Casimir bounds for Fe₈Gd₄ as a cubane inside an eight-membered ring

Sites 1, 2, 3, 4, 6, 8, 10, 12 are Fe³⁺ (s = 5/2); sites 5, 7, 9, 11 are Gd³⁺ (s = 7/2). H = Σ J Sᵢ·Sⱼ over 26 bonds (model values, cm⁻¹):
J = 60 on 1–2, 1–4, 1–6, 1–12, 2–3, 2–6, 2–8, 3–4, 3–8, 3–10, 4–10, 4–12
J = 40 on 1–3, 2–4
J = 2 on 5–6, 5–12, 6–7, 7–8, 8–9, 9–10, 10–11, 11–12
J = −1 on 1–5, 2–7, 3–9, 4–11
Bound E₀, the lowest of its 6.9×10⁹ energies, by splitting H into solvable pieces.

Bounds are rounded outwards (lower ones down, upper ones up). Gaps, the slack and its shares come from the printed numbers.

If H is a sum of pieces, E₀ is at least the sum of their lowest eigenvalues. S(A) sums the spins on the sites A, so S(A)² = Σ s(s+1) + 2Σ Sᵢ·Sⱼ. Two such spins of sizes a and b, coupled to c (written a ⊗ b → c), have S(A)·S(B) = [c(c+1) − a(a+1) − b(b+1)]/2. Images are under the 8 symmetries generated by (2 4)(6 12)(7 11)(8 10) and (1 2)(3 4)(5 7)(8 12)(9 11).

Minimizing each bond, E₀ ≥ −12×60×(5/2)×(5/2 + 1) − 2×40×(5/2)×(5/2 + 1) − 4×(5/2)×(7/2) − 8×2×(5/2)×(7/2 + 1) = −7215. That would need S₁·S(2,3,4,6,12) = −5×8.75 = −43.75, below its minimum −33.75.

A star is a site with some of its neighbours. A linear program shares the couplings among stars:
  20 S₁·S(2,3,4,6,12) ≥ −20×(5/2)×(25/2 + 1) = −675; likewise S₂·S(1,3,4,6,8), S₃·S(1,2,4,8,10) and S₄·S(1,2,3,10,12)
  10 S₁·S(2,4,6,12) ≥ −10×(5/2)×(10 + 1) = −275; likewise S₂·S(1,3,6,8), S₃·S(2,4,8,10) and S₄·S(1,3,10,12)
  2 S₆·S(1,2,5,7) ≥ −2×(5/2)×(12 + 1) = −65; likewise S₈·S(2,3,7,9), S₁₀·S(3,4,9,11) and S₁₂·S(1,4,5,11)
  28 S₁·S(6,12) ≥ −28×(5/2)×(5 + 1) = −420; likewise S₂·S(6,8), S₃·S(8,10) and S₄·S(10,12)
  −S₁·S₅ ≥ −(5/2)×(7/2) = −8.75; likewise S₂·S₇, S₃·S₉ and S₄·S₁₁
Pairs in several pieces get their full J: 2×20 + 2×10 = 60 on 1–2; 2×20 = 40 on 1–3; 28 + 20 + 10 + 2 = 60 on 1–6 (and pairs equivalent by symmetry). So E₀ ≥ −4×675 − 4×275 − 4×65 − 4×420 − 4×8.75 = −5775. No weights do better: ⟨Sᵢ·Sⱼ⟩ = −6.25 on 1–2, 1–3; 8.75 on 1–5; −7.5 on 1–6; −8.75 on 5–6 (and images) obeys all such inequalities at this energy. But it makes S(1,2,3,4)² = 35 + 2×(−6×6.25) = −40, below its minimum 0.

Adding triangles and tetrahedra:
  2 S₆·S(1,2,5,7) ≥ −2×(5/2)×(12 + 1) = −65; likewise S₈·S(2,3,7,9), S₁₀·S(3,4,9,11) and S₁₂·S(1,4,5,11)
  (38/3) S₁·S(3,6,12) ≥ −(38/3)×(5/2)×(15/2 + 1) = −1615/6; likewise S₂·S(4,6,8), S₃·S(1,8,10) and S₄·S(2,10,12)
  (22/3) S(1,2,3,4)² ≥ 0
  (68/3) S(1,2,6)² ≥ (68/3)×(1/2)×(3/2) = 17; likewise S(1,4,12)², S(2,3,8)² and S(3,4,10)²
  −S₁·S₅ ≥ −(5/2)×(7/2) = −35/4; likewise S₂·S₇, S₃·S₉ and S₄·S₁₁
Pairs in several pieces get their full J: 136/3 + 44/3 = 60 on 1–2; 44/3 + 2×38/3 = 40 on 1–3; 136/3 + 38/3 + 2 = 60 on 1–6 (and pairs equivalent by symmetry). Subtract the squares' s(s+1) terms, (904/3)×(35/4) = 7910/3. So E₀ ≥ −4×65 − 4×1615/6 + 4×17 − 4×35/4 − 7910/3 = −11821/3. Bicliques such as S(1,2)·S(3,4,6) gain nothing.

S(A)², S(B)² and S(A)·S(B) commute, so mixed pieces are solvable too, bonded or not:
  9.75 S(1,2)·S(3,4,6) + 8.385 S(1,2)² + 2.6 S(3,4,6)² is least at 4 ⊗ 15/2 → 7/2: 9.75×(−34) + 8.385×20 + 2.6×63.75 = 1.95 [4 images]
  2 S₆·S(1,2,5,7) + 0.25 S(1,2,5,7)² is least at 5/2 ⊗ 10 → 15/2: 2×(−27.5) + 0.25×110 = −27.5 [4 images]
  −0.5 S₅·S(1,2,4) + 0.25 S(1,2,4)² is least at 7/2 ⊗ 7/2 → 7: −0.5×12.25 + 0.25×15.75 = −2.1875 [4 images]
  −5.2 S₁·S(2,8) + 2.181 S(2,8)² is least at 5/2 ⊗ 2 → 9/2: −5.2×5 + 2.181×6 = −12.914 [8 images]
  43.888 S₆·S(1,2) + 13.715 S(1,2)² is least at 5/2 ⊗ 4 → 3/2: 43.888×(−12.5) + 13.715×20 = −274.3 [4 images]
  −1.5 S₁·S₅ ≥ −1.5×(5/2)×(7/2) = −13.125; likewise S₂·S₇, S₃·S₉ and S₄·S₁₁
  −0.5 S₅·S₇ ≥ −0.5×(7/2)×(7/2) = −6.125; likewise S₅·S₁₁, S₇·S₉ and S₉·S₁₁
Pairs in several pieces get their full J: 27.43 + 16.77 + 2×9.75 + 5.2 + 3×0.5 − 2×5.2 = 60 on 1–2; 4×9.75 + 2×0.5 = 40 on 1–3; 2×0.5 − 0.5 − 1.5 = −1 on 1–5; 43.888 + 9.75 + 4.362 + 2 = 60 on 1–6; 0.5 − 0.5 = 0 on 1–7, 5–7; 5.2 − 5.2 = 0 on 1–8 (and pairs equivalent by symmetry). Subtract the squares' s(s+1) terms, 247.896×8.75 + 2×15.75 = 2200.59. So E₀ ≥ 4×1.95 − 4×27.5 − 4×2.1875 − 8×12.914 − 4×274.3 − 4×13.125 − 4×6.125 − 2200.59 = −3589.052.

Any state's mean energy bounds E₀ from above. A collinear state with 3, 4, 6, 9, 11 down frustrates 1–2, 1–12, 2–8, 3–4, 5–12, 7–8 and gives −8×375 − 2×250 − 6×17.5 − 4×8.75 + 2×17.5 + 4×375 = −2105. In a coupled state Sᵢ acts as gᵢS(A) (projection theorem), with g = 1 at first. Joining A to B adds the energy K times the product S(A)·S(B), where K = Σ J gᵢgⱼ over the bonds between them:
  Align S(1,8) to 5: g = 1/2.
  Align S(2,12) to 5: g = 1/2.
  Align S(9,11) to 7: g = 1/2.
  S(1,8) with S(2,12), 5 ⊗ 5 → 6: product (42 − 30 − 30)/2 = −9, K = 3×60×(1/2)×(1/2) = 45, energy −405; g scales by 1/2 and 1/2.
  S(1,2,8,12) with S₁₀, 6 ⊗ 5/2 → 17/2: product (80.75 − 42 − 8.75)/2 = 15, K = 0, energy 0; g scales by (42 + 15)/80.75 = 12/17 and 5/17.
  S(1,2,8,10,12) with S₃, 17/2 ⊗ 5/2 → 6: product (42 − 80.75 − 8.75)/2 = −23.75, K = 40×(3/17) + 2×60×(3/17) + 60×(5/17) = 780/17, energy −18525/17; g scales by (80.75 − 23.75)/42 = 19/14 and −5/14.
  S(1,2,3,8,10,12) with S₄, 6 ⊗ 5/2 → 7/2: product (15.75 − 42 − 8.75)/2 = −17.5, K = 2×60×(57/238) + 40×(57/238) + 60×(−5/14) + 60×(95/238) = 4860/119, energy −12150/17; g scales by (42 − 17.5)/15.75 = 14/9 and −5/9.
  S(1,2,3,4,8,10,12) with S₆, 7/2 ⊗ 5/2 → 1: product (2 − 15.75 − 8.75)/2 = −11.25, K = 2×60×(19/51) = 760/17, energy −8550/17; g scales by (15.75 − 11.25)/2 = 9/4 and −5/4.
  S₅ with S(9,11), 7/2 ⊗ 7 → 7/2: product (15.75 − 15.75 − 56)/2 = −28, K = 0, energy 0; g scales by (15.75 − 28)/15.75 = −7/9 and 16/9.
  S(1,2,3,4,6,8,10,12) with S(5,9,11), 1 ⊗ 7/2 → 5/2: product (8.75 − 2 − 15.75)/2 = −4.5, K = −1×(−7/9)×(57/68) − 2×1×(−5/4)×(8/9) + 2×(−5/4)×(−7/9) + 2×2×(57/68)×(8/9) + 2×2×(8/9)×(95/68) + 2×(−7/9)×(57/68) = 7015/612, energy −7015/136; g scales by (2 − 4.5)/8.75 = −2/7 and 9/7.
  S(1…6,8…12) with S₇, 5/2 ⊗ 7/2 → 1: product (2 − 8.75 − 15.75)/2 = −11.25, K = −1×(−57/238) + 2×(5/14) + 2×(−57/238) = 113/238, energy −5085/952.
So E₀ ≤ −405 − 18525/17 − 12150/17 − 8550/17 − 7015/136 − 5085/952 < −2769.2, with S = 1.

method | certified E₀ | relative gap to −3169.5
26 bonds | ≥ −7215.0 | 128%
+ 288 stars | ≥ −5775.0 | 82%
+ 17 triangles and tetrahedra | ≥ −3940.4 | 24%
+ 27 bicliques | ≥ −3940.4 | 24%
32 pieces as above | ≥ −3589.1 | 13%
best mixed pieces found on pairs, ≤ 6 connected sites, stars or bicliques (0.3 s) | ≥ −3530.3 | 11%
SDP, ⟨O†O⟩ ≥ 0 for O linear in the spins (13 moments, <0.1 s) | ≥ −3849.7 | 21%
SDP, O quadratic (330 moments, 0.5 s) | ≥ −3236.3 | 2.1%
collinear | ≤ −2105.0 | 34%
coupled | ≤ −2769.2 | 13%
matrix-product state (80 multiplets kept, S = 0, 10 s) | ≤ −3169.5 | 0

Uncertified ⟨Sᵢ·Sⱼ⟩, averaged over images, in the matrix-product state (coupled state in brackets): −0.15 (−1.10) on 1–2, −6.31 (−4.19) on 1–3, 7.05 (3.91) on 1–5, −5.24 (−4.40) on 1–6, −5.47 (−2.58) on 5–6. The last split's slack, −3169.5 + 3589.052 = 419.552, divides among its pieces by how far their means in that state (from unrounded correlations) exceed their minima:
piece | mean | minimum | share with images
43.888 S₆·S(1,2) + 13.715 S(1,2)² | −223.7 | −274.3 | 48%
9.75 S(1,2)·S(3,4,6) + 8.385 S(1,2)² + 2.6 S(3,4,6)² | 27 | 1.95 | 24%
−5.2 S₁·S(2,8) + 2.181 S(2,8)² | −5.6 | −12.914 | 14%
−0.5 S₅·S₇ | 0.4 | −6.125 | 6%
2 S₆·S(1,2,5,7) + 0.25 S(1,2,5,7)² | −24.0 | −27.5 | 3%
−1.5 S₁·S₅ | −10.6 | −13.125 | 2%
−0.5 S₅·S(1,2,4) + 0.25 S(1,2,4)² | −0.3 | −2.1875 | 2%
Rounding makes the shares total 99%.